The spin of three strongly repelling electrons on a seven-site cluster with 11 bonds

The seven sites have one orbital each, and the 11 bonds are 1–2–3–4–5–6, 1–5, 1–7, 2–4, 2–5, 2–6 and 4–6. The Hamiltonian is H = −t Σ hᵢⱼ + U Σ nᵢ↑nᵢ↓, where hᵢⱼ = Σσ (c†ᵢσ cⱼσ + h.c.) hops along a bond. Here t = −1, so energies are in units of |t|.

This finite Hubbard model holds three electrons, and E(S) is its lowest energy with total spin S. Which spin does the ground state have at large U, and from which U on can that be proved?

Each U that suffices for the proof is rounded up, as are bounds marked ≤, and any U up to which a trial state wins is rounded down. Ratios and percentages come from the printed numbers.

The one-electron levels are −1.9045, −1.6603, −1, −0.4807, 0.3309, 1.0999 and 3.6147. The fully polarized state fills the lowest three, for an energy of −4.5648 at any U. Let T be the hopping, P project on states with no doubly occupied site, and Q = 1 − P. At U = ∞ only PTP is left.

S | multiplets in P | in Q | lowest of T | lowest of PTP
1/2 | 70 | 42 | −5.4693 | −4.4352
3/2 | 35 | 0 | −4.5648 | −4.5648

The quartet wins at U = ∞, and since that state feels no repulsion, its energy E* ≈ −4.5648 is an upper bound at every U. For another spin, let γ be the height of PTP above E*, and κ the depth of T below E*, so that Q(H − E*)Q ≥ U − κ. With B = QTP, the Schur complement shows that this spin lies above E* once U > κ + ‖B(PTP − E*)⁻¹B†‖, and more crudely once U > κ + ‖B‖²/γ. For S = 1/2 the crude value is about 0.9045 + 16.39/0.1296. Keeping all of QHQ gives the exact U at which the spin passes E*. Each value is rounded up and verified (0.02 s in all), and covers every larger U.

S | κ | γ | ‖B‖² | U that suffices: crude | with the resolvent | with all of QHQ
1/2 | 0.9045 | 0.1296 | 16.39 | 128 | 19.8 | 15.8

So the ground state is a quartet for every U ≥ 15.8. The crude test asks for 8.1 times that, and the resolvent for 1.25 times. Trial states show where full polarization fails. Moving the top electron to the lowest orbital with its spin reversed gains 0.9045, and costs U times the double occupancy Σ⟨nᵢ↑⟩⟨nᵢ↓⟩ = 0.38058×0.35285 + 0.36645×0.27272 + 0.31254×0.04144 + 0.32984×0.01810 + 0.32096×0.08830 + 0.18229×0.12931 + 0.10734×0.09728 ≈ 0.316. A Gutzwiller factor g on the doubly occupied amplitudes trades one for the other.

g | ⟨T⟩ − E* ≤ | double occupancy ≤ | beats E* for U <
1 | −0.9044 | 0.31551 | 2.86
0.7 | −0.7840 | 0.18425 | 4.25
0.5 | −0.5368 | 0.10333 | 5.19
0.3 | −0.1328 | 0.03984 | 3.33
0.2 | 0.1262 | 0.01811 | never

The best state with one reversed spin beats E* up to U = 15.7. The threshold for full polarization therefore lies between 15.7 and 15.8. The table's best Gutzwiller state gets to 33% of the latter. Uncertified values of E(S) − E*, for the spins that depend on U, are:

U | S = 1/2
0.5 | −0.761
1 | −0.644
2 | −0.472
5 | −0.214
10 | −0.066
20 | 0.026
50 | 0.087

Other electron numbers N < 7 go the same way. Near ties at U = ∞ are left undecided.

N | E* | other S | κ | γ | ‖B‖² | U with the resolvent | with all of QHQ
2 | −3.5648 (S = 1) | 0 | 0.2442 | 0.3678 | 15.26 | 5.34 | 1.53
4 | −5.0455 (S = 2) | 0 | 2.0841 | 0.3038 | 20.87 | 18.4 | 14
4 | the same | 1 | 1.4238 | 0.0176 | 17.05 | 137 | 133
5 | −4.7146 (S = 5/2) | 1/2 | 3.4150 | 0.1798 | 21.67 | 40.1 | 34.9
5 | the same | 3/2 | 2.2354 | 0.0355 | 16.95 | 66 | 61.4
6 | −3.615 (S = 2 or 3, within 0.01) | – | – | – | – | – | –